Casimir bounds for Cu₁₀Cr₅ as a ring of 5 linked triangles

Sites 1, 3, 4, 6, 7, 9, 10, 12, 13, 15 are Cu²⁺ (s = 1/2); sites 2, 5, 8, 11, 14 are Cr³⁺ (s = 3/2). H = Σ J Sᵢ·Sⱼ over 20 bonds (model values, cm⁻¹):
J = 100 on 1–3, 4–6, 7–9, 10–12, 13–15
J = 60 on 1–15, 3–4, 6–7, 9–10, 12–13
J = 20 on 1–2, 2–3, 4–5, 5–6, 7–8, 8–9, 10–11, 11–12, 13–14, 14–15
Bound E₀, the lowest of its 1,048,576 energies, by splitting H into solvable pieces.

Bounds are rounded outwards (lower ones down, upper ones up). Gaps, the slack and its shares come from the printed numbers.

If H is a sum of pieces, E₀ is at least the sum of their lowest eigenvalues. S(A) sums the spins on the sites A, so S(A)² = Σ s(s+1) + 2Σ Sᵢ·Sⱼ. Two such spins of sizes a and b, coupled to c (written a ⊗ b → c), have S(A)·S(B) = [c(c+1) − a(a+1) − b(b+1)]/2. Images are under the 10 symmetries generated by (1 3)(4 15)(5 14)(6 13)(7 12)(8 11)(9 10) and (1 4 7 10 13)(2 5 8 11 14)(3 6 9 12 15).

Minimizing each bond, E₀ ≥ −10×20×(1/2)×(3/2 + 1) − 5×100×(1/2)×(1/2 + 1) − 5×60×(1/2)×(1/2 + 1) = −850. That would need S₁·S(2,3,15) = −1.25 − 2×0.75 = −2.75, below its minimum −1.75.

A star is a site with some of its neighbours. A linear program shares the couplings among stars:
  20 S₁·S(2,3) ≥ −20×(1/2)×(2 + 1) = −30 [10 images]
  30 S₁·S(3,15) ≥ −30×(1/2)×(1 + 1) = −30 [10 images]
Pairs in several pieces get their full J: 2×30 + 2×20 = 100 on 1–3; 2×30 = 60 on 1–15 (and pairs equivalent by symmetry). So E₀ ≥ −10×30 − 10×30 = −600. Triangles such as S(1,2,3)² gain nothing.

S(A)², S(B)² and S(A)·S(B) commute, so mixed pieces are solvable too, bonded or not:
  10 S(1,3)·S(2,4) + 15 S(1,3)² is least at 1 ⊗ 2 → 1: 10×(−3) + 15×2 = 0 [10 images]
  10 S(1,3,4)² ≥ 10×(1/2)×(3/2) = 7.5 [10 images]
  −30 S₁·S₄ ≥ −30×(1/2)×(1/2) = −7.5; likewise S₁·S₁₃, S₃·S₆, S₃·S₁₅, S₄·S₇, S₆·S₉, S₇·S₁₀, S₉·S₁₂, S₁₀·S₁₃ and S₁₂·S₁₅
Pairs in several pieces get their full J: 2×10 = 20 on 1–2; 2×30 + 2×20 = 100 on 1–3; 20 + 10 − 30 = 0 on 1–4; 2×20 + 2×10 = 60 on 1–15 (and pairs equivalent by symmetry). Subtract the squares' s(s+1) terms, 600×0.75 = 450. So E₀ ≥ 10×7.5 − 10×7.5 − 450 = −450.

Any state's mean energy bounds E₀ from above. A collinear state with 3, 6, 9, 12, 15 down frustrates 1–2, 4–5, 7–8, 10–11, 13–14 and gives −5×25 − 10×15 + 5×15 = −200. In a coupled state Sᵢ acts as gᵢS(A) (projection theorem), with g = 1 at first. Joining A to B adds the energy K times the product S(A)·S(B), where K = Σ J gᵢgⱼ over the bonds between them:
  S₄ with S₆, 1/2 ⊗ 1/2 → 0: product (0 − 0.75 − 0.75)/2 = −0.75, K = 100, energy −75.
  S₁₀ with S₁₂, 1/2 ⊗ 1/2 → 0: product (0 − 0.75 − 0.75)/2 = −0.75, K = 100, energy −75.
  S₇ with S₉, 1/2 ⊗ 1/2 → 0: product (0 − 0.75 − 0.75)/2 = −0.75, K = 100, energy −75.
  S₁ with S₃, 1/2 ⊗ 1/2 → 0: product (0 − 0.75 − 0.75)/2 = −0.75, K = 100, energy −75.
  S₈ with S₁₄, 3/2 ⊗ 3/2 → 0: product (0 − 3.75 − 3.75)/2 = −3.75, K = 0, energy 0.
  S₁₃ with S₁₅, 1/2 ⊗ 1/2 → 0: product (0 − 0.75 − 0.75)/2 = −0.75, K = 100, energy −75.
  S₂ with S₁₁, 3/2 ⊗ 3/2 → 0: product (0 − 3.75 − 3.75)/2 = −3.75, K = 0, energy 0.
So E₀ ≤ −5×75 = −375, with S = 3/2 carried by S₅.

method | certified E₀ | relative gap to −398.49
20 bonds | ≥ −850.00 | 113%
+ 45 stars | ≥ −600.00 | 51%
+ 5 triangles | ≥ −600.00 | 51%
30 pieces as above | ≥ −450.00 | 13%
SDP, ⟨O†O⟩ ≥ 0 for O linear in the spins (14 moments, <0.1 s) | ≥ −637.51 | 60%
SDP, O quadratic (506 moments, 0.7 s) | ≥ −404.48 | 1.5%
collinear | ≤ −200.00 | 50%
coupled | ≤ −375.00 | 5.9%
matrix-product state (80 multiplets kept, S = 3/2, 5 s) | ≤ −398.49 | 0

Uncertified ⟨Sᵢ·Sⱼ⟩, averaged over images, in the matrix-product state (coupled state in brackets): −0.04 (0.00) on 1–2, −0.67 (−0.75) on 1–3, −0.19 (0.00) on 1–15. The last split's slack, −398.49 + 450 = 51.51, divides among its pieces by how far their means in that state (from unrounded correlations) exceed their minima:
piece | mean | minimum | share with images
−30 S₁·S₄ | −4.0 | −7.5 | 68%
10 S(1,3)·S(2,4) + 15 S(1,3)² | 1.09 | 0 | 21%
10 S(1,3,4)² | 8.06 | 7.5 | 11%